The one-dimensional soft-Coulomb model of H₄

Four electrons on a continuous line repel by w(r) = 1/√(r² + 1), in atomic units. Fixed nuclei of charges 1, 1, 1 and 1 at x = −3, −1.5, 1.5 and 3 attract each with v(x) = −1/√((x + 3)² + 1) − 1/√((x + 1.5)² + 1) − 1/√((x − 1.5)² + 1) − 1/√((x − 3)² + 1). E is the lowest singlet, and E′ the second singlet. Nuclear repulsion is not included.

Bounds, including those on v, orbital energies and Onsager's cost, are rounded outwards (lower ones down, upper ones up). Gaps and the percentage recovered come from the printed numbers.

Cutting the line at ±22 with Neumann conditions can only lower E, and v ≥ −0.184 outside. With one, two, three or four electrons out there, their repulsion dropped and the rest bounded as below, the energy is at least −4.341 − 0.184 = −4.525, −3.398 − 2 × 0.184 = −3.766, −1.891 − 3 × 0.184 = −2.443 or −4 × 0.184 = −0.736. So a lower bound for |x| < 22 holds on the whole line, up to −4.525.

At the nuclei, v(1.5) = −1/√21.25 − 1/√10 − 1 − 1/√3.25 = −2.088 and v(3) = −1/√37 − 1/√21.25 − 1/√3.25 − 1 = −1.936. Inside the cuts, orbitals 1 to 6 have energies of at least −1.891, −1.763, −1.382, −1.098, −0.798, −0.612. Dropping w gives E ≥ −2 × 1.891 − 2 × 1.763 = −7.308.

Onsager: w is positive definite, so the four electrons with countercharges 0.9, 0.9, 0.9 and 0.9 at −3, −1.5, 1.5 and 3 have energy ≥ 0, self-terms included. In place of their repulsion, v becomes −0.1/√((x + 3)² + 1) − 0.1/√((x + 1.5)² + 1) − 0.1/√((x − 1.5)² + 1) − 0.1/√((x − 3)² + 1), at a cost of ½(4 + 0.9² + 0.9² + 0.9² + 0.9²)w(0) + 1.62w(1.5) + 0.81w(3) + 1.62w(4.5) + 0.81w(6) ≤ 5.260. The new levels inside the cuts give E ≥ −2 × 0.163 − 2 × 0.087 − 5.260 = −5.760, recovering 65% of w's effect (about 2.39).

A preliminary trial state gives E ≤ −4.9. Bazley's inequality w ≥ P[P(w + c)⁻¹P]⁻¹P − c holds for any projection P and shift c > 0. If P keeps the orbital products with energy under the cutoff −4.9 + 6c, all others stay at or above −4.9, and a finite matrix gives the bound. Projected singly, the pairs in the orbitals (1,1,2,2), even or odd under exchange, would trade means for harmonic means:
pair | number | ⟨w⟩ | 1/⟨1/(w + 0.1)⟩ − 0.1
(1,1) even | 1 | 0.534 | 0.431
(1,2) odd | 3 | 0.489 − 0.195 ≈ 0.294 | 0.266
(1,2) even | 1 | 0.489 + 0.195 ≈ 0.684 | 0.605
(2,2) even | 1 | 0.491 | 0.358
First order is about −7.308 + 0.534 + 3 × 0.294 + 0.684 + 0.491 ≈ −4.717. The cutoff −4.3 keeps 462 singlets and gives −4.924. The best trial state's main configurations in the first eight orbitals have these uncertified weights.
orbitals | energy | in that matrix's lowest state | in the best trial state
(1,1,2,2) | −2 × 1.891 − 2 × 1.763 = −7.308 | 0.7430 | 0.7386
(1,2,2,3) | −1.891 − 2 × 1.763 − 1.382 = −6.799 | 0.1128 | 0.1112
(1,1,2,4) | −2 × 1.891 − 1.763 − 1.098 = −6.643 | 0.0927 | 0.0942
(1,2,2,5) | −1.891 − 2 × 1.763 − 0.798 = −6.215 | 0.0172 | 0.0179
(1,1,2,6) | −2 × 1.891 − 1.763 − 0.612 = −6.157 | 0.0071 | 0.0075
(1,1,3,3) | −2 × 1.891 − 2 × 1.382 = −6.546 | 0.0067 | 0.0072
(1,2,3,4) | −1.891 − 1.763 − 1.382 − 1.098 = −6.134 | 0.0051 | 0.0052
all others | – | 0.0154 | 0.0182

Rayleigh–Ritz with walls at ±22 gives upper bounds, and gaps are relative to w's effect, 2.39.
c | cutoff | Neumann states | lower | upper | gap | time
0.1 | −4.3 | 462 | −4.9236 | −4.9154 | 0.34% | 0.21 s
0.2 | −3.7 | 1154 | −4.9207 | −4.9162 | 0.19% | 0.81 s
So −4.9207 ≤ E ≤ −4.9162. The trial state has ⟨Σw⟩ ≈ 2.20 and largest natural occupations 1.959, 1.955, 0.050, 0.029, with 1.04, 0.96, 0.96 and 1.04 electrons nearest to x = −3, −1.5, 1.5 and 3.

The same method encloses the other state.
state | bound without w (inside the cuts) | main orbitals and weight | lower | upper | minus E
second singlet | −6.927 | (1,1,2,3), 50% | −4.5508 | −4.5460 | [0.3654, 0.3747]

Moving the four nuclei gives:
spacings | nuclear repulsion | that plus E | E′ − E
0.5, 2, 0.5 | 2w(0.5) + w(2) + 2w(2.5) + w(3) = 3.2951 | [−2.5254, −2.5168] | [0.3359, 0.3925]
1, 2.5, 1 | 2w(1) + w(2.5) + 2w(3.5) + w(4.5) = 2.5520 | [−2.8005, −2.7932] | [0.3862, 0.4115]
1.5, 3, 1.5 | 2w(1.5) + w(3) + 2w(4.5) + w(6) = 2.02389 | [−2.8969, −2.8923] | [0.3654, 0.3747]
2, 3.5, 2 | 2w(2) + w(3.5) + 2w(5.5) + w(7.5) = 1.6591 | [−2.8857, −2.8791] | [0.3160, 0.3314]
3, 4.5, 3 | 2w(3) + w(4.5) + 2w(7.5) + w(10.5) = 1.2085 | [−2.7713, −2.7673] | [0.1392, 0.1497]
So along this path the total has a local minimum between (1, 2.5, 1) and (2, 3.5, 2).